Barta's bound for the XXZ model on an 11-site fragment of the square lattice

For 11 spins 1/2, H = Σ (SᵢˣSⱼˣ + SᵢʸSⱼʸ + 2 SᵢᶻSⱼᶻ) over 13 bonds: 1–2, 1–4, 2–3, 2–5, 3–6, 4–5, 4–8, 5–6, 7–8, 7–9, 8–10, 9–10, 9–11. Bound the lowest energy E with total Sᶻ = 1/2, and the step from E to the lowest energy with Sᶻ = 3/2.

Bounds are rounded outwards (lower ones down, upper ones up) unless marked “about”, and the stars' minima are rounded down. Errors and the step's range come from the printed bounds.

Rotating the sublattice {1,3,5,8,9} by π about z (Marshall) makes every exchange element −1/2, so E ≥ min Hψ/ψ for any ψ > 0 on the 462 configurations with 5 spins down. If a counts antiparallel bonds, ψ = 1 has Hψ/ψ = 6.5 − 1.5a. As a is at most 13 and averages 13×2×5×6/(11×10) = 78/11, −13 ≤ E ≤ −4.136.

Take ψ = tᵃ with t = 1.53. Exchanging an antiparallel bond's spins adds −½t^(the change in a) to the diagonal energy. The worst configuration at each a:
a | configurations | down spins of the worst | Hψ/ψ
13 | 1 | {1,3,5,8,9} | −6.5 − ½(2t⁻² + 8t⁻³ + 3t⁻⁴) ≥ −8.318
12 | 2 | {2,4,6,8,9} | −5.5 − ½(3t⁻¹ + 3t⁻² + 5t⁻³ + t⁻⁴) ≥ −7.911
11 | 9 | {1,5,6,8,9} | −4.5 − ½(t² + 1 + t⁻¹ + 2t⁻² + 5t⁻³ + t⁻⁴) ≥ −7.714
10 | 24 | {1,3,5,7,9} | −3.5 − ½(t³ + t + 1 + t⁻¹ + 2t⁻² + 3t⁻³ + t⁻⁴) ≥ −7.820
9 | 50 | {1,2,3,8,9} | −2.5 − ½(t⁴ + t² + t + 2t⁻² + 4t⁻³) ≥ −8.161
8 | 92 | {4,5,6,8,9} | −1.5 − ½(t⁴ + t³ + t² + 2t⁻¹ + t⁻² + 2t⁻³) ≥ −8.348
7 | 120 | {2,5,6,7,9} | −0.5 − ½(t⁴ + t³ + 2t + 2 + t⁻¹) ≥ −7.888
6 | 89 | {1,2,3,7,9} | 0.5 − ½(t⁴ + 2t³ + t² + t + 1) ≥ −8.257
5 | 50 | {4…8} | 1.5 − ½(t⁴ + 3t³ + t²) ≥ −7.783
4 | 18 | {1,2,4,5,11} | 2.5 − ½(t⁴ + 2t³ + t²) ≥ −4.992
3 | 5 | {2,3,5,6,11} | 3.5 − ½(t⁴ + t³ + t²) ≥ −2.202
2 | 1 | {1,2,3,5,6} | 4.5 − ½(t² + t) ≥ 2.564
1 | 1 | {7…11} | 5.5 − ½(t⁴) ≥ 2.760
So E ≥ −8.348. Raising t worsens the row a = 8, and lowering it a = 13. Numerically, those values of a hold 2.5% and 57% of the true state's weight.

For comparison, a star of d bonds with Sᶻ = m has its lowest level at −Δ/4 − ½√((d+1)²/4 + (Δ² − 1)m²) if |m| ≤ (d − 1)/2, where Δ = 2 is the zz coupling. Its polarized states, at Δd/4, lie higher. H is the sum of the stars of 2 and 3 bonds around {1,3,5,8,9}, with the minima −0.5 − ½√(1.5² + 3×0.5²) and −0.5 − ½√(2² + 3×1²), so E ≥ −2×1.367 − 3×1.823 = −8.203.

The eigenvector certifies −7.65455 ≤ E ≤ −7.65454. Barta's and Rayleigh's bounds, each optimized, with parameters counted after symmetry and errors relative to that upper end:
  tᵃ (1 parameter): −8.325 (8.8%) and −7.132 (6.8%)
  a factor per bond and site (20 parameters): −7.893 (3.1%) and −7.487 (2.2%)
  + pairs at distance 2 (32 parameters, 0.2 s): −7.778 (1.6%) and −7.624 (0.40%)
  + all pairs (45 parameters, 0.3 s): −7.727 (0.95%) and −7.6479 (0.087%)
Rayleigh's best t is about 1.971, and at its unrounded value Barta's bound is about −19.5.

With 4 spins down, such functions give [−6.41, −6.2756]. So by them alone the step lies between −6.41 + 7.6479 = 1.2379 and −6.2756 + 7.727 = 1.4514. That sector's eigenvector certifies [−6.28221, −6.28220], and the two eigenvectors narrow the difference to [1.37233, 1.37235].